Delsarte–Yudin bounds for 53 axes on ℝP² with the Hertzian repulsion max(0, 1 − r/0.8)^(5/2)

N = 53 undirected axes in ℝ³ act as classical particles. Two at an angle θ have the distance r = sin θ. The energy E sums max(0, 1 − r/0.8)^(5/2) over all 1378 pairs, and E₀ is its minimum. Particles may coincide.

Bounds are rounded outwards (lower ones down, upper ones up). Gaps and the slack on the trial come from the printed bounds, and shares of the slack are rounded so that they add up.

Write max(0, 1 − r/0.8)^(5/2) as f(t), with t = cos²θ. The zonal polynomials of ℝP² are P₁ = (3t − 1)/2, P₂ = (35t² − 30t + 3)/8, P₃ = (231t³ − 315t² + 105t − 5)/16, P₄ = (6435t⁴ − 12012t³ + 6930t² − 1260t + 35)/128, P₅ = (46189t⁵ − 109395t⁴ + 90090t³ − 30030t² + 3465t − 63)/256, … By the addition theorem, each structure factor S_k = 1 + (2/53) Σ_pairs P_k(t) is a sum of squares. For h = Σ c_k P_k,
E = 1404.5 c₀ − 26.5 h(1) + Σ_pairs (f − h) + 26.5 Σ_(k≥1) c_k S_k,
so E₀ ≥ 1404.5 c₀ − 26.5 h(1) if h ≤ f and c₁, c₂, … ≥ 0. Numerically f = 0.0433 + 0.179 P₁ + 0.208 P₂ + 0.154 P₃ + 0.0892 P₄ + 0.0545 P₅ + 0.0403 P₆ + 0.0305 P₇ + 0.0226 P₈ + … No coefficient with 1 ≤ k ≤ 20 is below −10⁻⁵.

Linear programs find h, and interval arithmetic proves h ≤ f. The dual optimum (uncertified) gives a particle w partners at each contact point t, and its first negative S_k shows the least degree worth trying next. Up to degree 1 nothing beats h = 0 noticeably.
degree | t (w) with w ≥ 0.01 | f(t) | lower bound | next S_k ≤ −0.002 (k ≤ 30) | seconds
2 | 0 (23.1), 0.576 (28.9) | 0, 0.015 | 11.4 | S₃ = −15 | 0.04
3 | 0.11 (33.8), 0.71 (18.2) | 0, 0.061 | 29.5 | S₄ = −13 | 0.04
4 | 0 (14.7), 0.275 (24.7), 0.784 (12.6) | 0, 0, 0.114 | 37.84 | S₅ = −10 | 0.08
5 | 0.054 (24.1), 0.412 (18.6), 0.826 (9.3) | 0, 0.0004, 0.158 | 39.48 | S₆ = −8.5 | 0.09
7 | 0.03 (18.2), 0.248 (15.8), 0.576 (11.6), 0.864 (6.4) | 0, 0, 0.015, 0.213 | 40.585 | S₈ = −3.6 | 0.06
9 | 0.024 (16.4), 0.2 (14.2), 0.454 (9.4), 0.664 (6.5), 0.873 (5.5) | 0, 0, 0.002, 0.04, 0.229 | 40.6493 | S₁₀ = −3.5 | 0.07
12 | 0 (4.4), 0.041 (13.3), 0.214 (13.1), 0.448 (8.6), 0.651 (7), 0.872 (5.6) | 0, 0, 0, 0.001, 0.035, 0.227 | 40.6550 | S₁₃ = −7.1 | 0.07
30 | 0 (1.5), …, 0.567 (5.4), 0.606 (1.8), 0.718 (3), 0.874 (5.3) | 0, …, 0.013, 0.022, 0.066, 0.231 | 40.6889 | – | 0.2

The best of 300 descents has, numerically, the point group Ci, 53 inequivalent sites and the Delaunay coordinations 5 (×10), 6 (×39), 7 (×4), with t from 0 to 0.892. Its S_k start 1.6×10⁻⁶, 1.2×10⁻⁵, 5.4×10⁻⁵, 0.00029, 0.00094, 0.0055, 0.015, 0.12. Its verified energy gives 40.6889 ≤ E₀ ≤ 40.7319. Random positions average 59.60, so the correlation energy (the amount that the upper bound saves) is 18.87. Relative to the correlation energy, the gap is 155% at degree 2, 60% at 3, 15% at 4, 6.6% at 5, 0.78% at 7, 0.44% at 9, 0.41% at 12 and 0.23% at 30.

A short certificate is exactly
h = 0.041094 + 0.16903 P₁ + 0.19116 P₂ + 0.13103 P₃ + 0.06338 P₄ + 0.02755 P₅ + 0.01391 P₆ + 0.00596 P₇ + 0.00113 P₈,
with h ≤ f proved on 36 subintervals. It has h(1) = 0.644244 against f(1) = 1, so E₀ ≥ 40.6440. Its slack on the trial is 0.0879. From unrounded values, the S_k supply 10.8% of that, including S₆ (2.3%), S₇ (2.7%) and S₈ (4.1%). The table shares out the rest, assigning the trial's pairs to the nearest local minimum of f − h.
t | P₁, P₂, P₃, P₄, P₅, P₆, P₇, P₈ | f | h | pairs | share of slack
0.026 | −0.461, 0.28, −0.155, 0.052, 0.033, −0.1, 0.148, −0.176 | 0 | −0.000001 | 479 | 7.3%
0.2 | −0.2, −0.2, 0.328, −0.2, −0.042, 0.211, −0.2, 0.041 | 0 | −0.000004 | 364 | 27.4%
0.454 | 0.181, −0.426, −0.04, 0.318, −0.023, −0.258, 0.064, 0.214 | 0.001611 | 0.001604 | 172 | 17.8%
0.664 | 0.496, −0.186, −0.408, −0.093, 0.268, 0.236, −0.085, −0.258 | 0.039814 | 0.039809 | 207 | 16.4%
0.873 | 0.81, 0.436, 0.018, −0.295, −0.407, −0.311, −0.082, 0.156 | 0.228995 | 0.228989 | 156 | 20.3%

The same h gives E₀ ≥ 0.020547N² − 0.322122N for every N.
N | lower | upper
51 | 37.0145 | 37.0984
52 | 38.8087 | 38.8888
53 | 40.6440 | 40.7319
54 | 42.5204 | 42.6093
55 | 44.437 | 44.539